Free energy of a spin-1/2 Heisenberg cluster on the truncated tetrahedron

Quantum spins a, b, c, d, e, f, g, h, i, j, k, l of size 1/2 have H = ΣJ S·S′ = a·b + a·j + b·c + b·g + c·d + d·e + e·f + e·l + f·g + g·h + h·i + i·j + j·k + k·l + 2 (a·c + d·l + f·h + i·k). With ħ and Boltzmann's constant 1, bound F = −T ln Z at T = 2.

Bounds are rounded outwards (lower ones down, upper ones up), and the gaps between them come from the printed numbers.

There are 2¹² = 4096 states. With X = S(S + 1) = 3/4, the means mₙ of Hⁿ over them are m₁ = 0, m₂ = ΣJ²XX′/3 = (14×(3/4)² + 4×4×(3/4)²)/3 = 45/8 and, with four triangles, abc, del, fgh and ijk, m₃ = (2/3)ΣΠ(JX) − ΣJ³XX′/6 = (2/3)(4×27/32) − (207/8)/6 = −33/16. Exact integer traces give the next ones as 2631/32, −1515/16, 454065/256, −2008293/512.

Adding angular momenta, b·(a + c + g) ≥ −5/4, 2 a·c ≥ −3/2, j·(a + i + k) ≥ −5/4, d·(c + e) ≥ −1, 2 d·l ≥ −3/2, f·(e + g) ≥ −1, l·(e + k) ≥ −1, 2 f·h ≥ −3/2, h·(g + i) ≥ −1 and 2 i·k ≥ −3/2, so H ≥ −25/2. Parallel spins give the ceiling 11/2.

Z/4096 is the mean over the spectrum of φ(x) = exp(−(1/2)x), whose derivatives alternate in sign. A Gauss, Radau or Lobatto rule replaces the spectrum by a few weighted nodes with the same first K moments. It fixes none, one or both of those two ends as nodes, and the others are the roots of an orthogonal polynomial. By Hermite's remainder it overestimates Z if it has a node at −25/2, and otherwise underestimates it.
K = 2: Radau gives (9/259) φ(−25/2) + (250/259) φ(9/20) ≈ 18.00 + 0.77, so F ≥ −22.501.
   Radau gives (242/287) φ(−45/44) + (45/287) φ(11/2) ≈ 1.406 + 0.010, so F ≤ −17.331.
K = 3: Lobatto gives 0.011075 φ(−25/2) + 0.8702 φ(−0.5911) + 0.1187 φ(11/2) ≈ 5.737 + 1.169 + 0.008, so F ≥ −20.503.
   Gauss, from the roots of 120x² + 44x − 675, gives 0.46146 φ(−2.5621) + 0.5385 φ(2.195) ≈ 1.661 + 0.180, so F ≤ −17.856.
K = 4: Radau, from the roots of 35050x² − 13720x − 185199, gives 0.002189 φ(−25/2) + 0.5353 φ(−2.111) + 0.4625 φ(2.503) ≈ 1.134 + 1.538 + 0.132, so F ≥ −18.698.
   Radau, from the roots of 6394x² + 14036x − 24009, gives 0.30115 φ(−3.3246) + 0.65036 φ(1.1294) + 0.04849 φ(11/2) ≈ 1.5875 + 0.3697 + 0.0031, so F ≤ −17.981.
K = 5: Lobatto, from the roots of 376284x² + 550226x − 1575933, gives 0.0007225 φ(−25/2) + 0.3662 φ(−2.904) + 0.5938 φ(1.442) + 0.03930 φ(11/2) ≈ 0.374 + 1.564 + 0.289 + 0.003, so F ≥ −18.240.
   Gauss, from the roots of x³ + 1.0626x² − 14.227x − 3.9144, gives 0.15578 φ(−4.2165) + 0.60459 φ(−0.27105) + 0.23963 φ(3.4250) ≈ 1.283 + 0.692 + 0.043, so F ≤ −18.039.
K = 6: Radau, from the roots of x³ + 0.133269x² − 13.8633x + 0.995832, gives 0.00018033 φ(−25/2) + 0.20156 φ(−3.8254) + 0.59650 φ(0.07191) + 0.20176 φ(3.620) ≈ 0.0934 + 1.3648 + 0.5754 + 0.0330, so F ≥ −18.088.
   Radau, from the roots of x³ + 3.41295x² − 9.06754x − 12.7399, gives 0.095619 φ(−4.7562) + 0.51369 φ(−1.0974) + 0.3695 φ(2.441) + 0.02123 φ(11/2) ≈ 1.0312 + 0.8892 + 0.1090 + 0.0014, so F ≤ −18.052.

Twenty traces took 32 s. Gaps are relative to −T ln 4096 − F, which is 1.42 at the last row's midpoint, and K = 11 is skipped.
K | F ≥ | F ≤ | gap
6 | −18.088 | −18.052 | 2.5%
7 | −18.0635 | −18.0562 | 0.51%
8 | −18.0580 | −18.0568 | 0.085%
9 | −18.05723 | −18.05704 | 0.013%
10 | −18.057089 | −18.057063 | 0.0018%
12 | −18.05706848 | −18.05706804 | 3.1×10⁻⁵%
For the lower bound at K = 6, the bond-by-bond floor −33/2 gives −18.131, and the floor −7.30 from a certified diagonalization gives −18.064.

The susceptibility has χT = tr M²e^(−H/T)/Z, with M = ΣSᶻ. The same rules bound that trace, on the spectrum weighted by M², and it is divided by the opposite bound on Z. The mean of M² over all states is ΣX/3 = 3, that of M²H is (2/9)ΣJXX′ = 11/4, and higher powers of H give 73/4, 2369/64, 17201/64, 172849/256. With K = 12:
T | F ≥ | F ≤ | χT ≥ | χT ≤
8 | −66.898 | −66.897 | 2.668 | 2.669
4 | −33.987 | −33.986 | 2.363 | 2.364
2 | −18.058 | −18.057 | 1.850 | 1.851
1 | −10.964 | −10.962 | 1.201 | 1.205
1/2 | −9.02 | −8.34 | 0.18 | 4.51